Bounds on the magnetization curve of the spin-1 Heisenberg antiferromagnet on the doubled body-centred cubic lattice, J = (1, 1)

Spins 1 sit on the infinite doubled body-centred cubic lattice (two copies, or layers, joined site by site). Its 3D cell has two sites (A1, A2), and A1(1,0,0) is A1 shifted by (1,0,0) cells. Each cell's nine bonds form two symmetry classes:
class 1, J₁ = 1: A1–A1(1,0,0), A1–A1(0,1,0), A1–A1(0,0,1), A1–A1(1,1,1), A2–A2(1,0,0), A2–A2(0,1,0), A2–A2(0,0,1), A2–A2(1,1,1) (in a layer, making separate nets)
class 2, J₂ = 1: A1–A2 (rungs, making dimers)
H = Σ J Sᵢ·Sⱼ − h Σ Sᶻᵢ counts each bond once, with ħ = 1. Bound the ground-state energy per site e at every h ≥ 0, and the field h* at which all spins become polarized.

Decimal bounds and ranges are rounded outwards (lower ends down, upper ends up). Gaps come from the rounded bounds.

Let c₁, c₂ be the mean of ⟨S·S⟩ over each class, and m that of ⟨Sᶻ⟩. Then e = 4c₁ + (1/2)c₂ − hm. A piece with total spin T has Tᶻ ≤ T, so any rising line under its levels, plotted against T, is an operator inequality in Tᶻ. Averaged over the piece's symmetry copies, it holds for these means in any state. S₁, S₂, … are a piece's spins as listed, and a sum of spins shares its letter with its quantum number.

The bond A1–A1(1,0,0) has levels −2, −1, 1 at T = 0, 1, 2, so c₁ ≥ max[−2, 2m − 2, 4m − 3].
The bond A1–A2 likewise gives c₂ ≥ max[−2, 2m − 2, 4m − 3].
(a) On the complete bipartite graph of 2 + 4 sites {A1, A1(1,1,0), A1(1,0,0), A1(0,1,0), A1(0,0,−1), A1(1,1,1)}, K = S₁+S₂, L = S₃+S₄+S₅+S₆ and T = K+L give K·L = (1/2)T(T+1) − (1/2)L(L+1) − (1/2)K(K+1). Its lowest level for each T is −6, −8, −10, −7, −3, 2, 8 at T = 0, 1, 2, 3, 4, 5, 6, and Tᶻ averages to 6m. So
  8c₁ ≥ max[−10, 18m − 16, 24m − 19, 30m − 23, 36m − 28].
(b) On the eight-arm star {A1, A1(1,0,0), A1(−1,0,0), A1(0,1,0), A1(0,−1,0), A1(0,0,1), A1(0,0,−1), A1(1,1,1), A1(−1,−1,−1)}, K = S₂+…+S₉ and T = S₁+K give S₁·K = (1/2)T(T+1) − (1/2)K(K+1) − 1. Its lowest level for each T is −2, −3, −4, −5, −6, −7, −8, −9, −1, 8 at T = 0, 1, 2, 3, 4, 5, 6, 7, 8, 9, and Tᶻ averages to 9m. So
  8c₁ ≥ max[−9, 72m − 65, 81m − 73].
(c) On the square {A1, A2(1,0,0), A2, A1(1,0,0)} (opposite corners first), K = S₁+S₂, L = S₃+S₄ and T = K+L give K·L = (1/2)T(T+1) − (1/2)L(L+1) − (1/2)K(K+1). Its lowest level for each T is −6, −5, −3, 0, 4 at T = 0, 1, 2, 3, 4, and Tᶻ averages to 4m. So
  2c₁ + 2c₂ ≥ max[−6, 4m − 6, 8m − 7, 12m − 9, 16m − 12].

Minimizing e under these, with c₁ ≤ 1, c₂ ≤ 1 and |m| ≤ 1, gives a broken line:
h | optimal c₁, c₂ | optimal m | e ≥
0 to 1 | −9/8, −15/8 | 0 | −87/16
1 to 2 | −9/8, −11/8 | 1/4 | −83/16 − (1/4)h
2 to 79/8 | −9/8, −59/72 | 7/18 | −707/144 − (7/18)h
79/8 to 27/2 | −7/8, −5/8 | 1/2 | −61/16 − (1/2)h
27/2 to 17 | −1/2, −1/4 | 5/8 | −17/8 − (5/8)h
17 to 18 | 0, 0 | 3/4 | −(3/4)h
above 18 | 1, 1 | 1 | 9/2 − h
As e is concave in h, and its slope is at least −1, only the corners need proof, each by a positive combination of the inequalities. For example:
  h = 0: e = (7/2)c₁ + (1/2)(c₁ + c₂) ≥ −63/16 − 3/2 = −87/16
  h = 79/8: e = (7/8)(4c₁ − 9m) + (1/2)(c₁ + c₂ − 4m) ≥ −7 − 7/4 = −35/4
  h = 18: e = 4(c₁ − 4m) + (1/2)(c₂ − 4m) ≥ −12 − 3/2 = −27/2

Trial states give upper bounds. In the cone state the spins have azimuth 0° at A1, 180° at A2, advancing by 180°, 180° and 180° per cell along the axes, and one polar angle θ. So e ≤ −(9/2) sin²θ + (9/2) cos²θ − h cos θ, which is least at cos θ = (1/18)h, up to 1.
State 1 has all spins up: c₁ = 1, c₂ = 1 and m = 1, so e ≤ 9/2 − h.

The pieces are added one at a time below. Gaps are relative to 4.500, the size of the trial energy at h = 0. The last column is what the inequalities allow once e is at most the trial energy, before that is rounded.
h | e ≥ from bonds | with (a) | with (b) | with (c) | e ≤ | gap | m over its saturated value
0 | −9.000 | −6.000 | −5.500 | −5.438 | −4.500 (cone) | 21% | ≤ 0.44
5 | −9.000 | −7.334 | −7.056 | −6.855 | −5.194 (cone) | 37% | ≤ 0.63
10 | −9.500 | −9.000 | −9.000 | −8.813 | −7.277 (cone) | 34% | 0.20 to 0.78
15 | −12.000 | −11.625 | −11.625 | −11.500 | −10.750 (cone) | 17% | 0.39 to 0.92

Above h = 18 the lower bound equals the polarized state's energy, so h* ≤ 18. The cone is lower than that state up to h = 18. So h* = 18 exactly.